Weighted clusters for the SU(3) Heisenberg model on the triangle-decorated lonsdaleite lattice, J = (1, 1, 1, 1)

SU(3) spins, each with three colours, sit on the infinite lonsdaleite lattice with an extra site joined to both ends of every bond. Its 3D cell has twelve sites (A1 to A4, B1 to B6, C1, C2), and A4(−1,0,0) is A4 shifted by (−1,0,0) cells. Each cell's 24 bonds form four symmetry classes:
class 1, J₁ = 1: A1–A4, A1–A4(−1,0,0), A1–A4(0,1,0), A2–A3, A2–A3(−1,0,0), A2–A3(0,1,0) (original bonds, making sheets)
class 2, J₂ = 1: A1–B1, A1–B2, A1–B5, A2–B3, A2–B4, A2–B6, A3–B3, A3–B4(0,−1,0), A3–B6(1,0,0), A4–B1(0,−1,0), A4–B2, A4–B5(1,0,0) (making sheets)
class 3, J₃ = 1: A1–A2, A3–A4(0,0,1) (original bonds, making dimers)
class 4, J₄ = 1: A1–C1, A2–C1, A3–C2, A4–C2(0,0,−1) (making three-site paths)
H = Σ J Pᵢⱼ counts each bond once. Pᵢⱼ swaps two sites' colours. Bound the ground-state energy per site, e.

Bounds are rounded outwards (lower ones down, upper ones up), and a tiny safety margin can shift even round values. Gaps and percentages come from the printed numbers.

Let p₁, p₂, p₃, p₄ be the means of ⟨P⟩ over each class. Then e = 0.5 p₁ + p₂ + (1/6)p₃ + (1/3)p₄. The contents of Young diagrams with at most three rows show 3p₂ + p₃ + p₄ ≥ −2 on a five-arm star (A1, A2, B1, B2, B5, C1) and 3p₁ + 3p₂ + p₄ ≥ −2 on a seven-arm star (A1, A4, B1, B2, B5, C1, A4(−1,0,0), A4(0,1,0)). Multiplying by 1/6 and 1/6 and summing gives e ≥ −0.6667.

Any state bounds e from above. These repeat a unit along the given cell vectors, perhaps with commuting or disjoint gates on top, so that interval arithmetic can evaluate them on the infinite lattice.
optimized unit | repeated by | e ≤
twelve unentangled spins | (1,0,0) (0,1,0) (0,0,1) | 10⁻⁶
one 10-site, one 8-site and one 6-site cluster | (1,0,0) (0,1,0) (0,0,2) | −0.2936
two 10-site and four 1-site clusters joined by six 3-site gates | (1,2,0) (1,0,0) (0,0,1) | −0.3640

For Anderson's cluster bound, spread one cell's total couplings, 6 for p₁, 12 for p₂, 2 for p₃ and 4 for p₄, over the matching terms in a cluster, to make an operator W. Averaged over its symmetry copies, ⟨W⟩ = 12e in the ground state, so e ≥ λ/12 for its lowest eigenvalue λ. The weights can be tuned, and other terms added with weights that cancel over equivalent places, since neither changes that average. These are four of 28 clusters tried with tuned weights, each the best trade-off of bound and simplicity in its size range, except III, picked as a weaker contrast:
I, A1 with six of its eight neighbours: A1, B2, A4, C1, A2, B1, B5
II, A1 with its eight neighbours: A1, C1, A2, B1, B2, B5, A4, A4(−1,0,0), A4(0,1,0)
III, B1 with its two neighbours and six further sites: B1, A1, A4(0,1,0), C1, C2(0,1,−1), A2, A3(0,1,−1), A2(0,0,−1), A3(0,1,0)
IV, A1 with its eight neighbours and two further sites: A1, B2, A4, C1, A2, B1, B5, A4(−1,0,0), A4(0,1,0), B3, A3

The table has certified lower bounds on e, with the number of free weights in brackets. The gap is from a row's best bound to the best trial state's energy, relative to 1.0307, that state's depth below the infinite-temperature energy 2/3.
cluster | sites | bonds by class | equal weights | tuned weights | added pair terms | added three-site terms | gap | seconds
I | 7 | 1+4+1+2 | −1.0616 | −0.7887 (3) | −0.7887 (6) | −0.7887 (12) | 41% | 0.4
II | 9 | 3+6+1+2 | −1.0001 | −0.5760 (2) | none free | none free | 21% | 0.5
III | 9 | 3+2+2+4 | −1.5682 | −1.3916 (2) | −1.3888 (4) | −1.3862 (8) | 99% | 1
IV | 11 | 4+8+1+2 | −0.9961 | −0.5757 (8) | −0.5738 (22) | not run | 20% | 15
On IV, tuned weights close 67% of the gap from −0.9961 and added pair terms 0.30%. The 7 sites of I beat the 9 of III by 0.5975.

Number the sites of II from 1 to 9. Each row's terms share its weight evenly.
for | terms | equal weight | mean in a ground state of that W | tuned weight
p₁ | 1–7, 1–8, 1–9 | 6 | −0.250 | 6
p₂ | 1–4, 1–5, 1–6 | 6 | −0.250 | 11.68
p₂ | 4–9, 5–7, 6–8 | 6 | −1.000 | 0.32
p₃ | 1–3 | 2 | −0.250 | 2
p₄ | 1–2 | 2 | −0.250 | 3.89
p₄ | 2–3 | 2 | −1.000 | 0.11
Equal weights let p₂ be −1.000 on 4–9 but −0.250 on the equivalent 1–4. Tuning gives these two terms the weights 0.11 and 3.9, and both means become −0.411 in a mixture of the tuned W's lowest states. For the Young diagrams [4,4,1], [6,2,1], [7,1,1], [5,3,1], [5,2,2], W's lowest levels are −6.9131, −6.9081, −6.8626, −6.8588, −5.5295, and no other sector goes below the least of them. With these rounded weights, interval Cholesky factorization proves W ≥ −6.9131, so e ≥ −0.5761. The table's −0.5760 comes from a separate certificate, with the weights tuned to seven decimals.

The best lower bound is the table's entry for IV with added pair terms, whose certificate isn't printed. So −0.5738 ≤ e ≤ −0.3640, which is 0.3640 to 0.5738 below the unentangled state's 0.
uncertified mean | optimum of cluster IV | best trial state | difference × coefficient in e
p₁ | −0.0428 | 0.0450 | 0.0439
p₂ | −0.4024 | −0.2988 | 0.1036
p₃ | −0.0378 | 0.0712 | 0.0182
p₄ | −0.4308 | −0.2989 | 0.0440
The last column adds up to 0.2097, which differs from cluster IV's gap of 0.2098 owing to rounding.

Retuning cluster II, without added terms, at other values of J₄ gives these bounds, beside its uncertified means:
J₄ | e ≥ | p₁ | p₂ | p₃ | p₄
0.25 | −0.5444 | −0.08 | −0.50 | −0.05 | 0.09
0.5 | −0.5422 | −0.08 | −0.49 | −0.05 | −0.04
0.75 | −0.5520 | −0.07 | −0.46 | −0.05 | −0.19
1.25 | −0.6244 | −0.03 | −0.33 | −0.08 | −0.64
1.5 | −0.6800 | −0.02 | −0.30 | −0.13 | −0.69
2 | −0.8017 | −0.002 | −0.26 | −0.22 | −0.76
Used as a trial state at another J₄, the original ground state has energy e + ((1/3)p₄)(J₄ − 1), which can't be below that row's bound. Since e ≤ −0.3640, J₄ = 0.25 gives p₄ ≤ (−0.5444 + 0.3640)/(−0.25) ≤ 0.722.